Ground state of a quantum graph with one independent loop and eight Dirichlet ends

The wires are AB, AC, BD, BE, CF, FG, CO, DO, DO, HO of length 1; EH, GH, AO, EO, FO, GO of length 3. On each, the Hamiltonian is −d²/dx². At an end marked O, ψ = 0. At the vertices A to H, ψ is continuous and its outgoing slopes add up to zero. Bound the lowest level λ₁.

Bounds are rounded outwards (lower ones down, upper ones up), and the tabulated energies are rounded up. Gaps come from the printed bounds.

The total length is 28, and every point has two routes to O that share no wire, so rearrangement onto an interval gives λ₁ ≥ π²/784 ≥ 0.0125.

The torsion function w solves −w″ = 1. Its vertex values, named after the vertices, obey Σ(own − neighbour's)/ℓ = Σℓ/2, summed over a vertex's wires, of lengths ℓ:

14A − 6B − 6C = 15
−2A + 6B − 2D − 2E = 3
−2A + 6C − 2F = 3
−2B + 6D = 3
−6B + 10E − 2H = 21
−6C + 14F − 6G = 15
−6F + 10G − 2H = 21
−2E − 2G + 10H = 21

So (A, B, C, D, E, F, G, H) = (1440, 1428, 1177, 627, 1764, 1638, 1890, 1365)/302.

wire | ℓ | w, with x from the first end | maximum | ∫w | ∫w²
AB | 1 | 720/151 + 139x/302 − x²/2 | 4.874 at x = 139/302 | 4.83 | 23.3
AC | 1 | 720/151 − 56x/151 − x²/2 | 4.768 at A | 4.42 | 19.6
BD | 1 | 714/151 − 325x/151 − x²/2 | 4.728 at B | 3.49 | 12.7
BE | 1 | 714/151 + 487x/302 − x²/2 | 5.841 at E | 5.37 | 28.9
CF | 1 | 1177/302 + 306x/151 − x²/2 | 5.424 at F | 4.74 | 22.7
EH | 3 | 882/151 + 160x/151 − x²/2 | 6.402 at x = 160/151 | 17.79 | 106.3
FG | 1 | 819/151 + 403x/302 − x²/2 | 6.258 at G | 5.92 | 35.2
GH | 3 | 945/151 + 139x/151 − x²/2 | 6.682 at x = 139/151 | 18.42 | 114.2
AO | 3 | 720/151 − 27x/302 − x²/2 | 4.768 at A | 9.40 | 35.5
CO | 1 | 1177/302 − 513x/151 − x²/2 | 3.897 at C | 2.03 | 5.4
DO | 1 | 627/302 − 238x/151 − x²/2 | 2.076 at D | 1.12 | 1.6
DO | 1 | 627/302 − 238x/151 − x²/2 | 2.076 at D | 1.12 | 1.6
EO | 3 | 882/151 − 135x/302 − x²/2 | 5.841 at E | 11.01 | 49.3
FO | 3 | 819/151 − 93x/302 − x²/2 | 5.424 at F | 10.39 | 43.6
GO | 3 | 945/151 − 177x/302 − x²/2 | 6.258 at G | 11.64 | 55.3
HO | 1 | 1365/302 − 607x/151 − x²/2 | 4.520 at H | 2.34 | 7.2

For a positive function, the least value of −w″/w is a lower bound (Barta), so λ₁ ≥ 1/max w ≥ 0.1496. As a trial state, w gives λ₁ ≤ ∫w/∫w² ≈ 114.0/562.4, at most 0.2028.

Grounding one more vertex (ψ = 0 there) gives a lowest level of at most λ₂. The new torsion function peaks at 5.983 for A, 6.081 for B, 5.778 for C, 6.539 for D, 5.918 for E, 5.758 for F, 5.573 for G and 4.938 for H. With H grounded it has A = 12105/2806, B = 5712/1403, C = 4903/1403, D = 5211/2806, E = 12747/2806, F = 6552/1403, G = 13755/2806 and peaks on FG, so Barta gives λ₂ ≥ 0.202.

With more digits, the energy of w is 114.034/562.394 ≈ 0.202765, and its variance is 28/562.394 − 0.202765² ≈ 0.00867. Temple's inequality needs λ₂ above that energy, so 0.202 is of no use with w. Each further step solves −v″ = w and replaces w by v. The table gives its energy and variance, and Temple's bound both with λ₂ ≥ 0.202 and with λ₂ ≥ 0.331, which an exact count of levels proves.

step | upper | variance | lower, with 0.202 | with 0.331 | smaller gap/upper | time so far
1 | 0.2028 | 0.00867 | no bound | 0.1351 | 33% | <1 ms
2 | 0.197972 | 0.00019 | 0.1508 | 0.1965 | 0.74% | 2 ms
3 | 0.197474 | 2.889×10⁻⁵ | 0.19109 | 0.19725 | 0.11% | 4 ms
4 | 0.1973813 | 5.633×10⁻⁶ | 0.196161 | 0.197339 | 0.021% | 6 ms